Rydberg blockade on a king's graph with vacancies (12 atoms), at detuning Δ = 2

12 atoms sit on a square grid of spacing 1 (dots are empty):
  1  2  3  4  5
  .  .  6  7  8
  9 10 11  . 12
A radius of 1.6 blockades 21 pairs: 1–2, 2–3, 2–6, 3–4, 3–6, 3–7, 4–5, 4–6, 4–7, 4–8, 5–7, 5–8, 6–7, 6–10, 6–11, 7–8, 7–11, 7–12, 8–12, 9–10, 10–11. No such pair may be doubly excited. In units of half the Rabi frequency, H = −Σ σˣᵢ − Δk on the allowed configurations, where k counts excited atoms and Δ = 2. Bound the lowest energy E₀.

Bounds, including those on Hψ/ψ, ⟨k⟩ and the cliques' levels, are rounded outwards (lower ones down, upper ones up). Widths come from the printed bounds.

Keeping the blockade only inside the cliques {1}, {2,3,6}, {4,5,7,8}, {9,10}, {11}, {12} enlarges the space, which can only lower the energy. Each clique is then a superatom whose drive grows as √size, with lowest level −(2 + √(4 + 4×4))/2 > −3.237, −(2 + √(4 + 4×3))/2 = −3, −(2 + √(4 + 4×2))/2 > −2.733 and −(2 + √(4 + 4×1))/2 > −2.415, so E₀ ≥ −3.237 − 3 − 2.733 − 3×2.415 = −16.215.

Off-diagonal elements are ≤ 0, so E₀ ≥ min Hψ/ψ for any ψ > 0 (Barta). The N(k) configurations with k excitations leave at most F(k) atoms free to be excited. Take ψ = 1.36ᵏ. Then Hψ/ψ (last column) is lowest for an excited set that leaves the most free:
k | N | such a set | its free atoms | F | −k/1.36 − 2k − 1.36F ≥
0 | 1 | {} | {1…12} | 12 | −16.32
1 | 12 | {1} | {3…12} | 10 | −16.34
2 | 45 | {1,9} | {3…8,11,12} | 8 | −16.36
3 | 69 | {1,5,12} | {3,6,9,10,11} | 5 | −15.01
4 | 44 | {1,3,5,12} | {9,10,11} | 3 | −15.03
5 | 12 | {1,3,5,9,11} | {12} | 1 | −15.04
6 | 1 | {1,3,5,9,11,12} | {} | 0 | −16.42
So this ψ gives E₀ ≥ −16.42. From above, ψ = 3.2ᵏ weights the rows by N×10.24ᵏ, mostly k = 3 (2.4%), k = 4 (15.8%), k = 5 (44.1%) and k = 6 (37.6%). The unrounded weights give ⟨k⟩ ≥ 5.165, so E₀ ≤ −(2 + 2/3.2)⟨k⟩ ≤ −13.55.

Now let ψ be any function of k. Barta gives E₀ ≥ −15.29 if every ratio r(k) = ψ(k+1)/ψ(k) has F(k)r(k) ≤ 15.29 − 2k − k/r(k−1). Rounding each down:
  r(0) = 15.29/12 → 1.274
  r(1) = (15.29 − 2 − 1/1.274)/10 → 1.25
  r(2) = (15.29 − 4 − 2/1.25)/8 → 1.211
  r(3) = (15.29 − 6 − 3/1.211)/5 → 1.362
  r(4) = (15.29 − 8 − 4/1.362)/3 → 1.451
  r(5) = (15.29 − 10 − 5/1.451)/1 → 1.844
and finally 15.29 − 12 − 6/1.844 ≈ 0.036 ≥ 0. This is a tridiagonal eigenproblem with squared off-diagonals (k+1)F(k) = 12, 20, 24, 20, 15, 6. Rayleigh's upper bound replaces F(k) by its mean (k+1)N(k+1)/N(k), giving 12, 2²×45/12 ≈ 15.0, 3²×69/45 ≈ 13.8, 4²×44/69 ≈ 10.2, 5²×12/44 ≈ 6.82, 6²×1/12 ≈ 3.00.

Or each excited atom brings its own factor:
atoms | neighbours | factor | true occupation ≈
1 | 1: {2} | 2.06 | 0.84
9 | 9: {10} | 2.14 | 0.85
12 | 12: {7,8} | 2.1 | 0.85
2 | 2: {1,3,6} | 0.6 | 0.004
5 | 5: {4,7,8} | 2.03 | 0.84
10 | 10: {6,9,11} | 0.34 | 0.003
11 | 11: {6,7,10} | 2.12 | 0.84
3 | 3: {2,4,6,7} | 2.03 | 0.83
8 | 8: {4,5,7,12} | 0.34 | 0.003
4 | 4: {3,5,6,7,8} | 0.55 | 0.004
6 | 6: {2,3,4,7,10,11} | 0.34 | 0.003
7 | 7: {3,4,5,6,8,11,12} | 0.23 | <0.0001
Of the 184 configurations, none is worse than the first of these three:
  {2,7,10} excited, none free: −6 − 1/0.6 − 1/0.23 − 1/0.34 ≥ −14.956
  {2,4,10,12} excited, none free: −8 − 1/0.6 − 1/0.55 − 1/0.34 − 1/2.1 ≥ −14.903
  {2,4,9,11,12} excited, none free: −10 − 1/0.6 − 1/0.55 − 1/2.14 − 1/2.12 − 1/2.1 ≥ −14.901
So E₀ ≥ −14.956, against −16.42 with one factor.

Barta's and Rayleigh's bounds, each optimized separately, with parameters counted after symmetry and widths relative to the 2.5282 that driving provably gains below −12:
  ψ(k), from the two tridiagonal eigenvalues (6 parameters): [−15.2823, −13.6123], 66%
  a factor per excited atom (12 parameters): [−14.8853, −14.5259], 14%
  × a function of k (17 parameters): [−14.6588, −14.5266], 5.2%
  × a factor per free atom (25 parameters): [−14.5375, −14.5281], 0.37%
  × pair factors at distance 2 in the blockade graph (43 parameters): [−14.5318, −14.5281], 0.15%
  eigenvector (all 184 configurations): [−14.5283, −14.5282]

Elsewhere ψ(k) gives [−2.70, −2.46] at Δ = −4, [−8.08, −6.40] at Δ = 0 and [−120.31, −120.15] at Δ = 20. For large Δ the ends approach −6Δ − 6/Δ and −6Δ − 3.00/Δ.